Ising model on the square lattice, with J₁, J₂, J₃, J₄ and J₆

The infinite square lattice consists of the integer points (x, y), with metric R² = x² + y². Each site has a spin σ = ±1, and H = Σ J σᵢσⱼ, counting each pair once, with couplings labelled by symmetry class.

class | R² | example | pairs per site
1 | 1 | (0,0) to (1,0) | 2
2 | 2 | (0,0) to (1,1) | 2
3 | 4 | (0,0) to (2,0) | 2
4 | 5 | (0,0) to (2,1) | 4
6 | 9 | (0,0) to (3,0) | 2

Bound the ground-state energy per site, E₀, for (J₁, J₂, J₃, J₄, J₆) = (−3, 1, −1, 1, −1), (10, 7, 6, 3, 1), (3, 1, 1, 1, −1) and (3, 2, 1, 1, −1).

With spatial averages C = ⟨σᵢσⱼ⟩, the energy per site is E = 2J₁C₁ + 2J₂C₂ + 2J₃C₃ + 4J₄C₄ + 2J₆C₆. An inequality that holds in every state of a small cluster can be averaged over all the cluster's symmetry images. That makes it a linear constraint on these moments in any configuration, periodic or not. Below, a, b, c, … are the values on a cluster's sites, in order, and brackets give the classes of their pairs. Each step adds a constraint that the last optimum violates, and minimizes E again. The steps were picked from a wider search, with the final certificate known.

For (−3, 1, −1, 1, −1), E = −6C₁ + 2C₂ − 2C₃ + 4C₄ − 2C₆. Term by term, E ≥ −16 at the moments (C₁, C₂, C₃, C₄, C₆) = (1, −1, 1, −1, 1).
On the right triangle a (0,0), b (1,0), c (0,1) [ab, ac in class 1; bc in 2], ⟨(b+c−a)²⟩ = 3 − 4C₁ + 2C₂ ≥ 1, as the sum is odd, so L₁ = 1 − 2C₁ + C₂ ≥ 0. It was −2 at the last optimum; now linear programming gives E ≥ −12 at (1, 1, 1, −1, 1).
On the right triangle a (0,0), b (2,0), c (0,1) [ac in 1; ab in 3; bc in 4], (b+c−a)² ≥ 1 gives L₂ = 1 − C₁ − C₃ + C₄ ≥ 0. It was −2; now E ≥ −8 at (1, 1, −1, −1, 1).
On (0,0), (1,0), (3,0) [ab in 1; bc in 3; ac in 6], (b+c−a)² ≥ 1 gives L₃ = 1 − C₁ + C₃ − C₆ ≥ 0. It was −2, but (0, −1, 0, −1, 1) still reaches −8.
On (0,0), (2,1), (1,2) [bc in 2; ab, ac in 4], (a+b+c)² ≥ 1 gives L₄ = 1 + C₂ + 2C₄ ≥ 0. It was −2; now E ≥ −20/3 at (1/3, −1/3, 1/3, −1/3, 1).
The certificate is E + 20/3 = (4/3)L₁ + (8/3)L₂ + (2/3)L₃ + (2/3)L₄ + (4/3)(1 − C₆), in which no term is negative. From above, a search of periodic cells suggests σ = −1 only where y ≡ 0 mod 3 (3-site cell). Per cell 2 of 6, 4 of 6, 2 of 6, 8 of 12 and 0 of 6 pairs are antiparallel, which matches the optimum, so E₀ = −20/3.
Relative to the ordering energy (a uniformly random configuration’s energy minus this one’s), 20/3, the gap went 140%, 80%, 20%, 20%, 0, and dropping one constraint reopens it to 20% (L₁), 80% (L₂), 20% (L₃) or 20% (L₄). For general couplings the multipliers are (4J₂ − J₁ − J₃ − 4J₄)/3 on L₁, (4J₄ − 2J₁ − 4J₂ − 2J₃)/3 on L₂, (4J₃ + 4J₄ − 2J₁ − 4J₂)/3 on L₃, (J₁ + 2J₂ + J₃ + 4J₄)/3 on L₄ and (2J₁ + 4J₂ − 4J₃ − 4J₄ − 6J₆)/3 on (1 − C₆). Varying J₃ alone, the proof holds for −3/2 ≤ J₃ ≤ 0. Above 0 the structure is beaten by σ = −1 only where y ≡ 0, 1 mod 4 (4-site cell), with moments (1/2, 0, 0, −1/2, 1/2).

For (10, 7, 6, 3, 1), E = 20C₁ + 14C₂ + 12C₃ + 12C₄ + 2C₆. With L₁ to L₄, E ≥ −48 at (−1, −1, −1, 0, −1).
On (0,0), (1,0), (2,0) [ab, bc in 1; ac in 3], (a+b+c)² ≥ 1 gives L₅ = 1 + 2C₁ + C₃ ≥ 0. It was −2; now E ≥ −28 at (0, −1, −1, 0, −1).
On (0,0), (2,0), (1,1) [ac, bc in 2; ab in 3], (a+b+c)² ≥ 1 gives L₆ = 1 + 2C₂ + C₃ ≥ 0. It was −2; now E ≥ −24 at (−1, −1, 1, 0, −1).
On the sites of L₁, (a+b+c)² ≥ 1 gives L₇ = 1 + 2C₁ + C₂ ≥ 0. It was −2; now E ≥ −64/3 at (−1/3, −1/3, −1/3, −1/3, −1).
On the sites of L₃, (a+b+c)² ≥ 1 gives L₈ = 1 + C₁ + C₃ + C₆ ≥ 0. It was −2/3; now E ≥ −20 at (−1/3, −1/3, −1/3, −1/3, −1/3).
On a (0,−1), b (0,0), c (1,0), d (2,0), e (0,1) [ab, bc, be, cd in 1; ac, ce in 2; ae, bd in 3; ad, de in 4], ⟨(a+b+c+d+e)²⟩ = 5 + 8C₁ + 4C₂ + 4C₃ + 4C₄ ≥ 1, so L₉ = 1 + 2C₁ + C₂ + C₃ + C₄ ≥ 0. It was −2/3; now E ≥ −72/5 at (−1/5, −3/5, 1/5, −1/5, −1).
On a (0,0), b (1,0), c (0,1), d (2,1), e (1,2) [ab, ac in 1; bc, bd, ce, de in 2; be, cd in 3; ad, ae in 4], ⟨(a+b+c+d+e)²⟩ = 5 + 4C₁ + 8C₂ + 4C₃ + 4C₄ ≥ 1, so L₁₀ = 1 + C₁ + 2C₂ + C₃ + C₄ ≥ 0. It was −2/5; now E ≥ −40/3 at (−1/3, −1/3, 1/3, −1/3, −1).
On a (0,−1), b (−2,0), c (0,0), d (1,0), e (0,1) [ac, cd, ce in 1; ad, de in 2; ae, bc in 3; ab, be in 4; bd in 6], ⟨(a+b+c+d+e)²⟩ = 5 + 6C₁ + 4C₂ + 4C₃ + 4C₄ + 2C₆ ≥ 1, so L₁₁ = 2 + 3C₁ + 2C₂ + 2C₃ + 2C₄ + C₆ ≥ 0. It was −2/3; now E ≥ −12 at (−1/3, −1/3, −1/3, 1/3, −1/3).
The certificate is E + 12 = 6L₉ + 2L₁₀ + 2L₁₁. Take σ = −1 only where x − y ≡ 0, 1 mod 4 (4-site cell). Per cell 4 of 8, 4 of 8, 8 of 8, 8 of 16 and 4 of 8 pairs are antiparallel, and the moments are (0, 0, −1, 0, 0), so E₀ = −12.
Relative to the ordering energy, 12, the gap went 300%, 133%, 100%, 78%, 67%, 20%, 11%, 0, and dropping one constraint reopens it to 25% (L₉), 6.7% (L₁₀) or 11% (L₁₁). The simpler choice of σ = −1 only where x + y ≡ 0 mod 2 (2-site √2×√2 cell) has moments (−1, 1, 1, −1, −1), so the certificate's nonzero term is L₁₀ = 2, and it lies 2·2 = 4 above the lower bound.

For (3, 1, 1, 1, −1), E = 6C₁ + 2C₂ + 2C₃ + 4C₄ − 2C₆. With L₁ to L₁₁, E ≥ −8 at (−1, 1, 1, −1, 1).
On (0,0), (3,0), (1,1) [ac in 2; bc in 4; ab in 6], (b+c−a)² ≥ 1 gives L₁₂ = 1 − C₂ + C₄ − C₆ ≥ 0. It was −2; now E ≥ −16/3 at (−1/3, −1/3, 1/3, −1/3, 1).
On a (0,0), b (2,0), c (0,1), d (1,1), e (1,2) [ac, cd, de in 1; ad, bd, ce in 2; ab in 3; ae, bc, be in 4], ⟨(a+b+c+d+e)²⟩ = 5 + 6C₁ + 6C₂ + 2C₃ + 6C₄ ≥ 1, so L₁₃ = 2 + 3C₁ + 3C₂ + C₃ + 3C₄ ≥ 0. It was −2/3; now E ≥ −36/7 at (−3/7, −1/7, 1/7, −1/7, 1).
On the sites of L₃, (a+b−c)² ≥ 1 gives L₁₄ = 1 + C₁ − C₃ − C₆ ≥ 0. It was −4/7; now E ≥ −24/5 at (−1/5, −1/5, −1/5, −1/5, 1).
On a (1,−1), b (0,0), c (1,0), d (2,0), e (−1,1), f (0,1), g (1,1), k (2,1), l (0,2), m (1,2), o (2,2), add these lines, whose means follow the arrows:
  bc + bf + cd + cg + dk + fg + fl + gk + gm + ko + lm + mo → 12C₁
  bg + cf + ck + dg + fm + gl + go + km → 8C₂
  bd + bl + cm + do + fk + lo → 6C₃
  ak + bk + bm + cl + co + df + dm + em + fo + kl → 10C₄
  −(am + ek) → −2C₆
  bo + dl − 2ae → 0, in a further class 5, with R² = 8
Over 2¹¹ states the least sum is −6, so L₁₅ = 3 + 6C₁ + 4C₂ + 3C₃ + 5C₄ − C₆ ≥ 0. It was −8/5; now E ≥ −4 at (−1, 1, 1, −1, −1).
The certificate is E + 4 = (2/3)L₅ + (2/3)L₁₂ + (2/3)L₁₄ + (2/3)L₁₅. Take σ = −1 only where x + y ≡ 0 mod 2 (2-site √2×√2 cell). Per cell 4 of 4, 0 of 4, 0 of 4, 8 of 8 and 4 of 4 pairs are antiparallel, which matches the optimum, so E₀ = −4.
Relative to the ordering energy, 4, the gap went 100%, 33%, 29%, 20%, 0, and dropping one constraint reopens it to 11% (L₅), 27% (L₁₂), 11% (L₁₄) or 20% (L₁₅). For general couplings the multipliers are (J₁ + 10J₃ − 18J₄ − 9J₆)/6 on L₅, (10J₃ − 5J₁ − 6J₄ − 15J₆)/6 on L₁₂, (2J₁ − 4J₃)/3 on L₁₄, (J₁ − 2J₃ + 6J₄ + 3J₆)/6 on L₁₅ and (3J₁ − 4J₂ − 6J₃ + 10J₄ + 9J₆)/2 on (1 − C₂). Varying J₆ alone, the proof holds for −1 ≤ J₆ ≤ −11/15. Below −1 the structure is beaten by σ = +1 only at (0,0), (2,0), (0,1), (1,2), with periods (3,0), (0,3) (9-site 3×3 cell), with moments (−1/3, 1/9, −1/3, 1/9, 1).

For (3, 2, 1, 1, −1), E = 6C₁ + 4C₂ + 2C₃ + 4C₄ − 2C₆. With L₁ to L₁₅, E ≥ −62/15 at (−1/3, −1/3, −1/3, 7/15, 1).
On the sites of L₁₂, (a−b+c)² ≥ 1 gives L₁₆ = 1 + C₂ − C₄ − C₆ ≥ 0. It was −4/5; now E ≥ −34/9 at (−4/9, −1/9, −1/9, 2/9, 2/3).
The certificate is E + 34/9 = (2/3)L₁₄ + (8/9)L₁₅ + (4/9)L₁₆. Take σ = +1 only at (0,0), (2,0), (0,1), (1,2), with periods (3,0), (0,3) (9-site 3×3 cell). Per cell 12 of 18, 8 of 18, 12 of 18, 16 of 36 and 0 of 18 pairs are antiparallel, and the moments are (−1/3, 1/9, −1/3, 1/9, 1), so E₀ = −34/9.
Relative to the ordering energy, 34/9, the gap went 9.4%, 0, and dropping one constraint reopens it to 24% (L₁₄), 38% (L₁₅) or 9.4% (L₁₆). The simpler choice of σ = −1 only where x + y ≡ 0 mod 2 (2-site √2×√2 cell) has moments (−1, 1, 1, −1, −1), so the certificate's nonzero term is L₁₆ = 4, and it lies (4/9)·4 = 16/9 above the lower bound.

The searches whose results were kept took 0.1 s, with candidate clusters and inequalities already listed.